The binding threshold of a well with an algebraic tail in five dimensions

(a) A particle in five dimensions has H = −∇² + V with V = gP and P = −1/(1 + r²)² + 3/(1 + r²)⁴ (ħ²/2m = 1). Enclose the coupling g* > 0 above which it has a negative level.
(b) Enclose the coupling g* > 0 above which it has a negative level with angular momentum ℓ = 1. The rest is as in (a).
(c) Enclose the coupling g* > 0 above which it has a negative level with angular momentum ℓ = 3. The rest is as in (a).

Bounds are rounded outwards (lower ones down, upper ones up). Gaps and percentages come from the rounded numbers as printed.

(a) A lowest bound state would be nodeless, and so lie among radial states. Here ∇²ψ = ψ″ + 4ψ′/r, with weight r⁴. Put y = 1/(1 + r²) ∈ (0, 1], so that y′ = −2ry², r² = 1/y − 1 and P = 3y⁴ − y². For real W(r), integrating ‖ψ′ + Wψ‖² by parts gives H = A†A + U, with A = d/dr + W and U = V + div W − W², where div W = W′ + 4W/r. As A†A ≥ 0, H ≥ inf U, and a number lies under U if the difference can be written with no negative term. If U ≥ 0 at some g, nothing binds there or at any smaller g.

At g = 16, W = 2ry has
  div W = 6y + 4y² and W² = 4y − 4y²
  U = 2y − 8y² + 48y⁴ = y(y − 1/4)²(24 + 48y) + y/2 + y² ≥ 0
so g* ≥ 16.

At g = 26, W = r(3y − 5y²) has
  div W = 9y + y² − 20y³ and W² = 9y − 39y² + 55y³ − 25y⁴
  U = 14y² − 75y³ + 103y⁴ = 103y²(y − 75/206)² + 143y²/412 ≥ 0
so g* ≥ 26.

At g = 30, W = r(3y − 3y² − 7y³) has
  div W = 9y + 3y² − 5y³ − 42y⁴ and W² = 9y − 27y² − 15y³ + 75y⁴ + 7y⁵ − 49y⁶
  U = 10y³ − 27y⁴ − 7y⁵ + 49y⁶ = 49y⁴(y − 1/2)² + 42y³(y − 157/336)² + 2231y³/2688 ≥ 0
so g* ≥ 30.

Take ψ = (1 − y)φ with φ = y^(3/2). Averaging over the normalized φ², ⟨yⁿ⁺¹⟩/⟨yⁿ⟩ = (2n + 1)/(2(n + 3)), so ⟨y⟩ = 1/6, ⟨y²⟩ = 1/16, ⟨y³⟩ = 1/32, ⟨y⁴⟩ = 7/384, ⟨y⁵⟩ = 3/256 and ⟨y⁶⟩ = 33/4096. Then
  kinetic = ⟨9y − 39y² + 55y³ − 25y⁴⟩ = 3/2 − 39/16 + 55/32 − 175/384 = 125/384
  potential/g = ⟨−y² + 2y³ + 2y⁴ − 6y⁵ + 3y⁶⟩ = −1/16 + 1/16 + 7/192 − 9/128 + 99/4096 = −119/12288
so it binds once g > (125/384)/(119/12288) = 4000/119, and g* ≤ 4000/119 < 33.7.

So 30.0 ≤ g* ≤ 33.7, a gap of 12% of g* itself. Numerically (uncertified) g* ≈ 31.22. On the same scale the lower bounds 16.0, 26.0 and 30.0 miss it by 49%, 17% and 3.9%, and the upper by 7.9%.

(b) Writing ψ = rYf(r), with Y a spherical harmonic, makes f a radial function in 7 dimensions, with ∇²f = f″ + 6f′/r and weight r⁶. For real W(r), integrating ‖f′ + Wf‖² by parts gives H = A†A + U, with A = d/dr + W and U = V + div W − W², where div W = W′ + 6W/r.

At g = 46, W = 4ry has
  div W = 20y + 8y² and W² = 16y − 16y²
  U = 4y − 22y² + 138y⁴ = y(y − 1/4)²(61 + 138y) + 8y(y − 1/128)² + 383y/2048 ≥ 0
so g* ≥ 46.

At g = 56, W = r(5y − 8y²) has
  div W = 25y − 14y² − 32y³ and W² = 25y − 105y² + 144y³ − 64y⁴
  U = 35y² − 176y³ + 232y⁴ = 232y²(y − 11/29)² + 47y²/29 ≥ 0
so g* ≥ 56.

At g = 65, W = r(5y − 13y²/3 − 32y³/3) has
  div W = 25y − 3y² − 28y³ − 64y⁴ and W² = 25y − 205y²/3 − 401y³/9 + 541y⁴/3 + 64y⁵/3 − 1024y⁶/9
  U = y²/3 + 149y³/9 − 148y⁴/3 − 64y⁵/3 + 1024y⁶/9 = y³(y − 1/2)²(1468/63 + 1024y/9) + (484/7)y³(y − 13/33)² + y²/3 ≥ 0
so g* ≥ 65.

Take f = (1 − 4y/3)φ with φ = y². Averaging over the normalized φ², ⟨yⁿ⁺¹⟩/⟨yⁿ⟩ = (2n + 1)/(2(n + 4)), so ⟨y⟩ = 1/8, ⟨y²⟩ = 3/80, ⟨y³⟩ = 1/64, ⟨y⁴⟩ = 1/128, ⟨y⁵⟩ = 9/2048 and ⟨y⁶⟩ = 11/4096. Then
  kinetic = ⟨16y − 80y² + 128y³ − 64y⁴⟩ = 2 − 3 + 2 − 1/2 = 1/2
  potential/g = ⟨−y² + 8y³/3 + 11y⁴/9 − 8y⁵ + 16y⁶/3⟩ = −3/80 + 1/24 + 11/1152 − 9/256 + 11/768 = −41/5760
so it binds once g > (1/2)/(41/5760) = 2880/41, and g* ≤ 2880/41 < 70.3.

So 65.0 ≤ g* ≤ 70.3, a gap of 7.9% of g* itself. Numerically (uncertified) g* ≈ 66.88. On the same scale the lower bounds 46.0, 56.0 and 65.0 miss it by 31%, 16% and 2.8%, and the upper by 5.1%.

(c) Writing ψ = r³Yf(r), with Y a spherical harmonic, makes f a radial function in 11 dimensions, with ∇²f = f″ + 10f′/r and weight r¹⁰. For real W(r), integrating ‖f′ + Wf‖² by parts gives H = A†A + U, with A = d/dr + W and U = V + div W − W², where div W = W′ + 10W/r.

At g = 147, W = 25ry/4 has
  div W = 225y/4 + 25y²/2 and W² = 625y/16 − 625y²/16
  U = 275y/16 − 1527y²/16 + 441y⁴ = 441y²(y − 1/4)² + (441/2)y(y − 41/147)² + 27y/784 ≥ 0
so g* ≥ 147.

At g = 162, W = r(9y − 12y²) has
  div W = 81y − 66y² − 48y³ and W² = 81y − 297y² + 360y³ − 144y⁴
  U = 69y² − 408y³ + 630y⁴ = 630y²(y − 34/105)² + 103y²/35 ≥ 0
so g* ≥ 162.

At g = 172, W = r(9y − 7y² − 18y³) has
  div W = 81y − 31y² − 118y³ − 108y⁴ and W² = 81y − 207y² − 149y³ + 527y⁴ + 72y⁵ − 324y⁶
  U = 4y² + 31y³ − 119y⁴ − 72y⁵ + 324y⁶ = y³(y − 9/20)²(1098/5 + 324y) + (1303/100)y²(y − 1/2)² + y²(297/400 − 439y/1000) ≥ 0
so g* ≥ 172.

Take f = φ = y³. Averaging over the normalized φ², ⟨yⁿ⁺¹⟩/⟨yⁿ⟩ = (2n + 1)/(2(n + 6)), so ⟨y⟩ = 1/12, ⟨y²⟩ = 1/56 and ⟨y⁴⟩ = 5/2304. Then
  kinetic = ⟨36y − 36y²⟩ = 3 − 9/14 = 33/14
  potential/g = ⟨−y² + 3y⁴⟩ = −1/56 + 5/768 = −61/5376
so it binds once g > (33/14)/(61/5376) = 12672/61, and g* ≤ 12672/61 < 208.

So 172 ≤ g* ≤ 208, a gap of 20% of g* itself. Numerically (uncertified) g* ≈ 177.0. On the same scale the lower bounds 147, 162 and 172 miss it by 17%, 8.5% and 2.8%, and the upper by 18%.